Weighted Anderson clusters for the spin-½ Heisenberg J₁–J₂ chain with ring exchange

Each site n ∈ ℤ has a spin Sₙ of length ½ (ħ = 1), and

H = Σₙ [Sₙ·Sₙ₊₁ + 2 Sₙ·Sₙ₊₂ − 0.2 R(Sₙ, Sₙ₊₁, Sₙ₊₃, Sₙ₊₂)],

where R is the cyclic permutation of four spins plus its inverse. Bound the ground-state energy per site, e, by sharing each coupling among its copies in a finite cluster, equally and then optimally.

Gaps come from the printed, rounded bounds.

If the translates of K add up to H, then e is at least K's lowest level. All bounds are verified and rounded outwards. On S₁…S₄, equal shares give

K = (1/3) (S₁·S₂ + S₂·S₃ + S₃·S₄) + S₁·S₃ + S₂·S₄ − (1/5) R(S₁, S₂, S₄, S₃).

For total spin 0, with S₁ + S₂ of length 0 or 1, the matrix is [[−7/10, −37√3/60], [−37√3/60, −4/5]]. The sectors of K begin at −(45 + 14√21)/60 ≈ −1.8193 for total spin 0 (2 multiplets), −0.456 for 1 (3) and 0.35 for 2 (1). So e ≥ −1.820.

The lowest multiplet has ⟨S₁·S₂⟩ = −0.23, ⟨S₂·S₃⟩ = 0.17 and ⟨S₃·S₄⟩ = −0.23. To first order, moving part of a positive coupling to a copy with a higher mean raises the level. Optimizing and rounding gives

K = S₂·S₃ + S₁·S₃ + S₂·S₄ − 0.2 R(S₁, S₂, S₄, S₃).

For total spin 0, with S₁ + S₂ of length 0 or 1, the matrix is [[−1/5, −9√3/20], [−9√3/20, −13/10]]. The sectors of K begin at −(15 + 2√91)/20 ≈ −1.704 for total spin 0, −0.957 for 1 and 0.35 for 2. So e ≥ −1.704. This cluster's −1.7 in the table below uses the shares before rounding.

Matrix-product states of bond dimension χ give e ≤ −0.695 (χ = 2), −0.919 (χ = 4), −0.949 (χ = 8), −0.959 (χ = 16) and −0.960 (χ = 32 to 48). The table has each cluster's lower bound with equal shares, that level's total spin, and the bound with optimized shares. A gap is the distance to −0.960 as a fraction of that bound's depth below the infinite-temperature energy of −0.05.

cluster | states | equal shares | total spin | gap | optimized | gap | time
S₁…S₄ | 16 | −1.820 | 0 | 95% | −1.7 | 81% | 0.01 s
S₁…S₅ | 32 | −1.345 | ½ | 42% | −1.133 | 19% | 0.01 s
S₁…S₆ | 64 | −1.244 | 0 | 31% | −1.103 | 16% | 0.02 s
S₁…S₇ | 128 | −1.128 | ½ | 18% | −1.079 | 13% | 0.03 s
S₁…S₈ | 256 | −1.198 | 0 | 26% | −1.079 | 13% | 0.1 s
S₁…S₉ | 512 | −1.121 | ½ | 18% | −1.02201 | 6.8% | 0.4 s
S₁…S₁₀ | 1024 | −1.115 | 0 | 17% | −1.016 | 6.2% | 0.8 s
S₁…S₁₁ | 2048 | −1.063 | ½ | 11% | −1.008 | 5.3% | 2 s
S₁…S₁₂ | 4096 | −1.097 | 0 | 15% | −1.007 | 5.2% | 8 s
S₁…S₁₃ | 8192 | −1.064 | ½ | 11% | −0.993 | 3.6% | 7 s
S₁…S₁₄ | 16384 | −1.067 | 0 | 12% | −0.990 | 3.3% | 14 s

So −0.990 ≤ e ≤ −0.960. The lower bound comes from the row S₁…S₁₄, by a separate certificate that is not printed. Optimized, S₁…S₉ already beats the −1.063 of eleven spins with equal shares. On S₁…S₁₁ optimizing gains 0.055. With the rest kept equal, reweighting Sₙ·Sₙ₊₁ alone recovers 30% of the unrounded gain; Sₙ·Sₙ₊₂ alone, 69%; R(Sₙ, Sₙ₊₁, Sₙ₊₃, Sₙ₊₂) alone, 56% (separate gains need not add up).

On S₁…S₁₄, the rounded shares below, listed from left to right, prove e ≥ −1.003. This cluster's −0.990 in the table above uses the shares before rounding. At the optimum, some state of the lowest level gives all copies of a term one mean. The means are uncertified.

term | copies' means at equal shares | new shares | common mean at the optimum | trial state
Sₙ·Sₙ₊₁ | −0.34, 0.13, −0.19, 0.07, −0.30, 0.09, −0.20, 0.09, −0.30, 0.07, −0.19, 0.13, −0.34 | 0, 0.03, 0.08, 0.09, 0.1, 0.13, 0.14, 0.13, 0.1, 0.09, 0.08, 0.03, 0 | −0.063 | −0.071
Sₙ·Sₙ₊₂ | −0.51, −0.59, −0.37, −0.28, −0.37, −0.47, −0.47, −0.37, −0.28, −0.37, −0.59, −0.51 | 0.08, 0.07, 0.17, 0.18, 0.25, 0.25, 0.25, 0.25, 0.18, 0.17, 0.07, 0.08 | −0.425 | −0.407
R(Sₙ, Sₙ₊₁, Sₙ₊₃, Sₙ₊₂) | 1.22, 0.28, 0.52, −0.11, 0.77, 0.29, 0.77, −0.11, 0.52, 0.28, 1.22 | 0, −0.02, −0.01, −0.03, −0.03, −0.02, −0.03, −0.03, −0.01, −0.02, 0 | 0.385 | 0.378

Periodic rings have the uncertified energies per site −0.9759 for 14 sites (inside [−0.990, −0.960]), −0.9505 for 15 (above) and −0.9811 for 16 (inside).

With coupling J on R(Sₙ, Sₙ₊₁, Sₙ₊₃, Sₙ₊₂), the cluster S₁…S₄ has these rounded best shares. The upper bounds use χ ≤ 16.

J | equal-share bound | shares of Sₙ·Sₙ₊₁ | Sₙ·Sₙ₊₂ | e ≥ | e ≤
−0.1 | −1.658 | 0.1, 0.8, 0.1 | 1, 1 | −1.605 | −0.923
−0.3 | −1.993 | 0, 1, 0 | 1, 1 | −1.804 | −1.000
−0.4 | −2.173 | −0.25, 1.5, −0.25 | 1, 1 | −1.913 | −1.046
−0.6 | −2.546 | −0.25, 1.5, −0.25 | 1, 1 | −2.112 | −1.149